Grand potential of free fermions on a two-dimensional net with coordination 4, 5 and 6 at T = 1/4

The infinite net has sites A, B, C and D in each cell (r₁,r₂). The bonds are A–A(0,1), A–B(−1,0), A–C, A–C(0,−1), B–B(0,1), B–D, B–D(0,−1), C–D, C–D(0,−1), D–D(0,1) and their translates, where a bare letter means cell 0. Spinless fermions hop with the one-particle matrix h, whose elements are −1 on every bond, with site energies 2 on A and 0 on B, C, D measured from the chemical potential. With Boltzmann's constant 1, bound W = 1/4 − T ln 2 − Ω, where Ω is the grand potential per site.

Bounds are rounded outwards (lower ones down, upper ones up), and the gaps between them come from the printed numbers.

Over h's eigenvalues ε, Ω = ⟨ε⟩/2 − T⟨ln 2cosh(ε/2T)⟩. So W is the mean of g(x) = (1/4) ln cosh(2√x) over the spectrum of x = h². As a sum of T ln(1 + x/ν²) over Matsubara frequencies ν, g has derivatives of alternating sign. The absolute entries of h map the site weights (2, 1, 1, 1) to (11, 6, 6, 6), at most 6 times as much, so x ≤ 36.

Summing the squares in a row of hᵏ gives the diagonal of h²ᵏ.
At A, h²: 2² + 5×1² = 9; h⁴: 9² + 2×3² + 4×2² + 10×1² = 125; h⁶: 28² + 2×18² + 15² + 2×9² + 4×4² + 6×3² + 5×2² + 12×1² = 1969; h⁸: 125² + 2×64² + 2×40² + 34² + 2×30² + 28² + 4×18² + 2×14² + 2×8² + 2×7² + 4×6² + 4×5² + 4×4² + 12×3² + 2² + 12×1² = 33103.
At B, h²: 5×1² = 5; h⁴: 5² + 8×2² + 8×1² = 65; h⁶: 15² + 2×13² + 2×12² + 2×5² + 6×4² + 8×3² + 5×2² + 6×1² = 1095; h⁸: 65² + 2×42² + 2×40² + 2×37² + 34² + 32² + 2×24² + 2×22² + 2×21² + 2×14² + 2×11² + 2×9² + 2×7² + 4×6² + 2×5² + 6×4² + 12×3² + 2² + 6×1² = 20175.
At C, h²: 4×1² = 4; h⁴: 4² + 3×2² + 12×1² = 40; h⁶: 2×11² + 2×9² + 5×4² + 10×2² + 10×1² = 534; h⁸: 40² + 32² + 2×25² + 2×23² + 4×22² + 2×18² + 2×14² + 2×9² + 4×8² + 2×5² + 4×4² + 12×3² + 4×2² + 10×1² = 8574.
At D, h²: 6×1² = 6; h⁴: 6² + 7×2² + 10×1² = 74; h⁶: 4×13² + 2×11² + 10² + 4×5² + 2×4² + 4×3² + 6×2² + 10×1² = 1220; h⁸: 74² + 2×48² + 2×42² + 2×37² + 28² + 2×27² + 2×25² + 2×22² + 2×18² + 2×14² + 2×11² + 2×9² + 2×8² + 2×6² + 6×4² + 12×3² + 2×2² + 10×1² = 22676.

For k = 0, 1, …, the moments mₖ = ⟨xᵏ⟩ begin 1, 6, 76, 2409/2, 21132, 391646, 15021011/2, 295011085/2. The means of (36 − x)xᵏ begin 30, 140, 3063/2, 22230, 369106, 13177501/2.

A Gauss, Radau or Lobatto rule replaces the spectrum by a few weighted nodes with the same moments up to order K, fixing none, one or both ends of x's range as nodes. The others are the roots of a polynomial that is orthogonal under the weight which vanishes at those ends. The rule integrates a Hermite interpolant of g, whose remainder has one sign, so rules with a node at 0 give lower bounds and the others upper bounds.
K = 1: Lobatto gives (5/6) g(0) + (1/6) g(36), so W ≥ 0.471.
   Gauss gives g(6), so W ≤ 1.052.
K = 2: Radau gives (10/19) g(0) + (9/19) g(38/3), so W ≥ 0.760.
   Radau gives (45/47) g(14/3) + (2/47) g(36) ≈ 0.8683 + 0.1203, so W ≤ 0.989.
K = 3: Lobatto gives 0.4778 g(0) + 0.5107 g(3063/280) + 0.01149 g(36) ≈ 0 + 0.756 + 0.032, so W ≥ 0.788.
   Gauss, from the roots of 80x² − 1497x + 2902, gives 0.7344 g(2.196) + 0.2656 g(16.52) ≈ 0.4174 + 0.4937, so W ≤ 0.912.
K = 4: Radau, from the roots of 5804x² − 141000x + 620847, gives 0.34783 g(0) + 0.47693 g(5.777) + 0.17524 g(18.52) ≈ 0 + 0.4905 + 0.3467, so W ≥ 0.837.
   Radau, from the roots of 105380x² − 1809960x + 3066831, gives 0.6981 g(1.906) + 0.29896 g(15.270) + 0.002899 g(36) ≈ 0.3616 + 0.5323 + 0.0082, so W ≤ 0.903.
K = 5: Lobatto, from the roots of x² − 22.994x + 92.751, gives 0.3279 g(0) + 0.47454 g(5.2177) + 0.19689 g(17.776) + 0.0006670 g(36) ≈ 0 + 0.4598 + 0.3809 + 0.0019, so W ≥ 0.842.
   Gauss, from the roots of 431902x³ − 12770140x² + 88821312x − 82623191, gives 0.5513 g(1.097) + 0.3178 g(8.923) + 0.1309 g(19.55) ≈ 0.195 + 0.420 + 0.267, so W ≤ 0.882.

Gaps are relative to the last row's midpoint, W ≈ 0.864, and some odd K are skipped.
K | W ≥ | W ≤ | gap/W
6 | 0.853 | 0.879 | 3.0%
7 | 0.855 | 0.872 | 2.0%
8 | 0.859 | 0.871 | 1.4%
10 | 0.8623 | 0.8668 | 0.52%
12 | 0.8634 | 0.8654 | 0.23%
14 | 0.86385 | 0.86476 | 0.11%
16 | 0.86404 | 0.86447 | 0.050%
18 | 0.86415 | 0.86435 | 0.023%
20 | 0.864196 | 0.864291 | 0.011%
These rules and 20 exact moments took 0.3 s. The high-temperature series begins 3 − 76/3 + 6424/15 − 319328/35 ≈ −8718, with growing terms. At K = 8, knowing only x ≤ 72 gives W ≤ 0.871, and having no ceiling W ≤ 0.872, which multiply the gap by 1.0 and 1.1.

Now reverse the hopping's sign on the A–C(0,−1) bonds.
At A, h²: 2² + 5×1² = 9; h⁴: 9² + 2×5² + 2×3² + 3×2² + 8×1² = 169; h⁶: 36² + 2×26² + 3×15² + 2×8² + 2×6² + 2×5² + 4×3² + 5×2² + 12×1² = 3641.
At B, h²: 5×1² = 5; h⁴: 5² + 8×2² + 8×1² = 65; h⁶: 15² + 2×13² + 2×12² + 2×6² + 2×5² + 6×4² + 6×3² + 4×2² + 8×1² = 1147.
At C, h²: 4×1² = 4; h⁴: 4² + 2×3² + 2² + 10×1² = 48; h⁶: 2×15² + 2×9² + 2×6² + 2×5² + 6×4² + 7×2² + 8×1² = 866.
At D, h²: 6×1² = 6; h⁴: 6² + 6×2² + 10×1² = 70; h⁶: 4×13² + 10² + 2×9² + 4×5² + 4×3² + 6×2² + 10×1² = 1108.
The moments become 1, 6, 88, 3381/2, 35684, 788926, …, first differing at m₂. With the same K for both models, it takes K = 8 to prove that this raises Ω, by W ≤ 0.8598 against the old bound to more digits, W ≥ 0.8599.